A Peierls distortion of the Kondo lattice model on the zigzag ladder at n = 1

Spin-½ electrons move on an infinite one-dimensional lattice with sites A and B in each cell. Each site i also has a localized spin ½, labelled i′. Each cell's bonds, with the far end's cell offset in brackets, are of two types:
  α (first neighbours): A–B, B–A(1), with t = 1
  β (second neighbours): A–A(1), B–B(1), with t = 0.3
Each site has four bonds.

  H = −Σ_bonds t T_ij + Σ_sites J_K S_i·S_i′,

with T_ij = Σ_σ (c†_iσ c_jσ + h.c.), n_i = n_i↑ + n_i↓ and S_i the spin at i. Here J_K = 0.5. There is n = 1 electron per site, and e is the ground-state energy per site. A static distortion multiplies t by 1 + u on A–B, and by 1 − u on B–A(1), at an elastic cost Ku² per site, with |u| ≤ 1. For which K does the minimum of Φ = e(u) + Ku² provably lie at u ≠ 0, and where?

Bounds on e, Φ and |u| are rounded outwards (lower ones down, upper ones up), and the limits on K down. Gaps come from the printed numbers.

Lower bounds come from Anderson's argument. In a symmetry-averaged state equivalent terms have equal means, so one cell of H − μ Σ n_i has the same mean as any cluster operator h with the same total coefficient for each type of term. That mean is at least the lowest level of h over all particle numbers. All sites are equivalent. At u ≠ 0 only the symmetries that keep the distortion count, so some types split. The coefficients are optimized on the sites A0 B0 A1, and then on A0 B0 A1 B1 A2, there with T_ij and S_i·S_j allowed on further pairs, in 8 s a point. Sites are named by position, so B1 is site B of cell 1. Upper bounds are from matrix-product states of bond dimension up to 56. The gap between the two is given relative to the energy 0.9256 that the undistorted trial state gains over uncorrelated sites, filled at random so as to minimize just the on-site terms. At u = 0 these have energy −0.3750.

At u = 0, with sites numbered from 1 as listed, the coefficients on three sites, at μ = 0.99, round to
  h = −2(T_12 + T_23)/2 − 0.6 T_13 + S_2·S_2′ − 1.2(n_1 + n_3)/2 − 0.78 n_2.
With 0, 1, 2, … electrons the lowest levels are about 0.00, −2.79, −4.878, −4.878, −4.878, −4.875, −3.96. The proved minimum gives e ≥ [−4.8780 + 0.99 × 2]/2 = −1.4490. A separate certificate, not shown, has less rounded coefficients, and its own minimum over all particle numbers gives −1.4488.

At u = 0.5, the coefficients on three sites, at μ = 1.19, round to
  h = −1.5 T_12 − 0.5 T_23 − 0.6 T_13 + 0.82 S_1·S_1′ + 0.18 S_2·S_2′ − 1.09 n_1 − 1.09 n_2 − 0.2 n_3.
The levels are about 0.00, −3.14, −5.674, −5.669, −5.665, −5.54, −4.76. The proved minimum gives e ≥ [−5.6741 + 1.19 × 2]/2 ≥ −1.6471. A separate certificate with less rounded coefficients gives −1.6450.

The table's other lower bounds, including all those on 5 sites, come from separate certificates that are not shown. Unless stated otherwise, what follows uses the better lower bound in each row.
u | lower bound, 3 sites | lower bound, 5 sites | upper bound | gap
0 | −1.4488 | −1.3561 | −1.3006 | 6.0%
0.1 | −1.4583 | −1.3661 | – | –
0.2 | −1.4867 | −1.3948 | −1.3610 | 3.7%
0.3 | −1.5285 | −1.4400 | −1.4180 | 2.4%
0.4 | −1.5816 | −1.4989 | −1.4855 | 1.4%
0.5 | −1.6450 | −1.5690 | −1.5610 | 0.86%
0.6 | −1.7249 | −1.6475 | −1.6428 | 0.51%
0.8 | −1.9117 | −1.8226 | −1.8210 | 0.17%
1 | −2.1008 | −2.0142 | – | –

The lattice distorts if some trial state has Φ below the lower bound at u = 0:
  u = 0.2: (−1.3561 + 1.3610)/0.2² proves it for K < 0.122
  u = 0.3: (−1.3561 + 1.4180)/0.3² proves it for K < 0.687
  u = 0.4: (−1.3561 + 1.4855)/0.4² proves it for K < 0.808
  u = 0.5: (−1.3561 + 1.5610)/0.5² proves it for K < 0.819
  u = 0.6: (−1.3561 + 1.6428)/0.6² proves it for K < 0.796
  u = 0.8: (−1.3561 + 1.8210)/0.8² proves it for K < 0.726
So u ≠ 0 for every K < 0.819. The bound from three sites would reach K < 0.581. If the trial energy at u = 0 were exact, the limit would be 1.510.

A symmetry reverses u, and e is concave in u since H is linear in it. So between grid points e lies above the chords of the lower bounds. At K = 0.66 the best trial state has Φ ≤ −1.6428 + 0.66 × 0.6² ≤ −1.4052.
range of u | slope of the chord | Φ is at least | verdict
0 to 0.1 | −0.1 | −1.3599 | excluded
0.1 to 0.2 | −0.287 | −1.3684 | excluded
0.2 to 0.3 | −0.452 | −1.3806 | excluded
0.3 to 0.4 | −0.589 | −1.3933 | excluded
0.4 to 0.5 | −0.701 | −1.4040 | excluded
0.5 to 0.6 | −0.785 | −1.4100 | possible
0.6 to 0.8 | −0.8755 | −1.4126 | possible
0.8 to 1 | −0.958 | −1.4002 | excluded
Solving for the crossings, and rounding outwards, leaves 0.51 ≤ |u| ≤ 0.77.

At K = 0.45, u = 0.8 gives Φ ≤ −1.5330, which leaves 0.79 ≤ |u| ≤ 1. At K = 1, u = 0.3 gives Φ ≤ −1.3280, which leaves |u| ≤ 0.47. At K = 4, u = 0 gives Φ ≤ −1.3006, which leaves |u| ≤ 0.14.